An image state outside a dielectric in a pressing field

The image charge is 0.5, and its plane lies β = 0.5 behind the wall, so v = 0.125/(z + 0.5). In atomic units H = −½ d²/dz² + V on the continuum z > 0, with a hard wall at 0 and V = −v + 0.002z. Enclose E, the lowest level.

Bounds are rounded outwards (lower ones down, upper ones up), and coefficients so as to lower each tangent and raise the parabola. Gaps and percentages come from the printed numbers.

Near 0, v ≈ 0.25 − 0.5z, and far out v ≈ 0.125/z − 0.0625/z². Since V ≥ −0.125/z, the Coulomb level with no nodes, n = 1, gives E ≥ −0.125²/(2·1²) = −1/128. V is convex in 1/z, so it lies above its tangent at z = 5.8, 0.02162 − 0.1733/z. Hence E ≥ 0.02162 − 0.1733²/(2·1²) ≥ 0.0066. V is concave in z², so it lies below the parabola −0.01162 + 0.0002041z² that touches at z = 8.6. Its frequency is ω = √0.0004082, so E ≤ −0.01162 + 1.5ω ≤ 0.01869.

The positive function ψ = z (z + 24)^(9.84) exp(−0.494z) has
  Hψ/ψ = V − 0.122018 + 0.084/z + 5.27096/(z + 24) − 43.4928/(z + 24)².
Interval arithmetic shows that this exceeds 0.0117 everywhere, so by Barta's theorem E does too.
Some values, each from the unrounded v:
z | z·v | V | tangent | parabola | Hψ/ψ
0.2 | 0.0357 | −0.178 | −0.845 | −0.0116 | 0.263
0.8 | 0.0769 | −0.0946 | −0.195 | −0.0115 | 0.0303
2 | 0.100 | −0.0460 | −0.0650 | −0.0108 | 0.0124
4 | 0.111 | −0.0198 | −0.0217 | −0.00835 | 0.0120
6 | 0.115 | −0.00723 | −0.00726 | −0.00427 | 0.0121
8 | 0.118 | 0.00129 | −4.25e-5 | 0.00144 | 0.0120
10 | 0.119 | 0.00810 | 0.00429 | 0.00879 | 0.0119
20 | 0.122 | 0.0339 | 0.0130 | 0.0700 | 0.0134
40 | 0.123 | 0.0769 | 0.0173 | 0.315 | 0.0287

Temple's E ≥ ⟨H⟩ − variance/(ρ − ⟨H⟩) needs a floor ρ under all but one level. The tangent at z = 11, with n = 2, gives 0.04352 − 0.3564²/(2·2²) ≥ 0.02764. That is used as ρ. The trial φ = z (1 + 0.28z)exp(−0.28z) has Hφ = z (0.1176 − 0.010976z)exp(−0.28z) + Vφ, so ⟨H⟩ ≈ 0.01680 − 0.01983 + 0.01531 = 0.01228, the first term being kinetic, with variance 8.17e-6. Subtracting 8.17e-6/0.0154 gives E ≥ 0.01174.

Lehmann's and Ritz's bounds from z (1 + αz)exp(−αz), with a geometric sequence of α chosen afresh in each row. The moments (uncertified) are Ritz's, and the variance is that of the mixture with the highest Temple bound. Gaps are relative to the last ⟨v⟩.
functions | first α | ratio | ⟨z⟩ | ⟨v⟩ | variance | lower | upper | gap/⟨v⟩ | seconds, given the α
1 | 0.28 | – | 7.65 | 0.0198 | 8.2e-6 | 0.01174 | 0.01228 | 0.028 | 0.01
2 | 0.28 | 3 | 7.68 | 0.0197 | 6.6e-6 | 0.01186 | 0.01228 | 0.022 | 0.02
3 | 0.33 | 1.3 | 7.67 | 0.0196 | 6.3e-7 | 0.012174 | 0.012215 | 0.0021 | 0.02
5 | 0.3 | 1.5 | 7.72 | 0.0195 | 5.2e-7 | 0.012193 | 0.012224 | 0.0016 | 0.03
8 | 0.3 | 1.2 | 7.68 | 0.0195 | 1.0e-8 | 0.01221163 | 0.01221229 | 3.4e-5 | 0.04
12 | 0.3 | 1.2 | 7.68 | 0.0195 | 1.3e-10 | 0.0122122732 | 0.0122122814 | 4.2e-7 | 0.05

So 0.0122122732 ≤ E ≤ 0.0122122814. Half of the variance comes from z < 2.9 with one function, and from z < 25 with 12. Relative to ⟨v⟩, the earlier lower bounds fall short of the best upper one by 103% (Coulomb), 29% (tangent) and 2.6% (Barta).

Some low levels:
level | tangent | parabola | lower | upper
1 | 0.0066 | 0.01869 | 0.012212 | 0.012213
2 | 0.02764 | 0.04805 | 0.040431 | 0.040432
3 | 0.04174 | 0.0692 | 0.060787 | 0.060789
4 | 0.0537 | 0.08716 | 0.078013 | 0.078044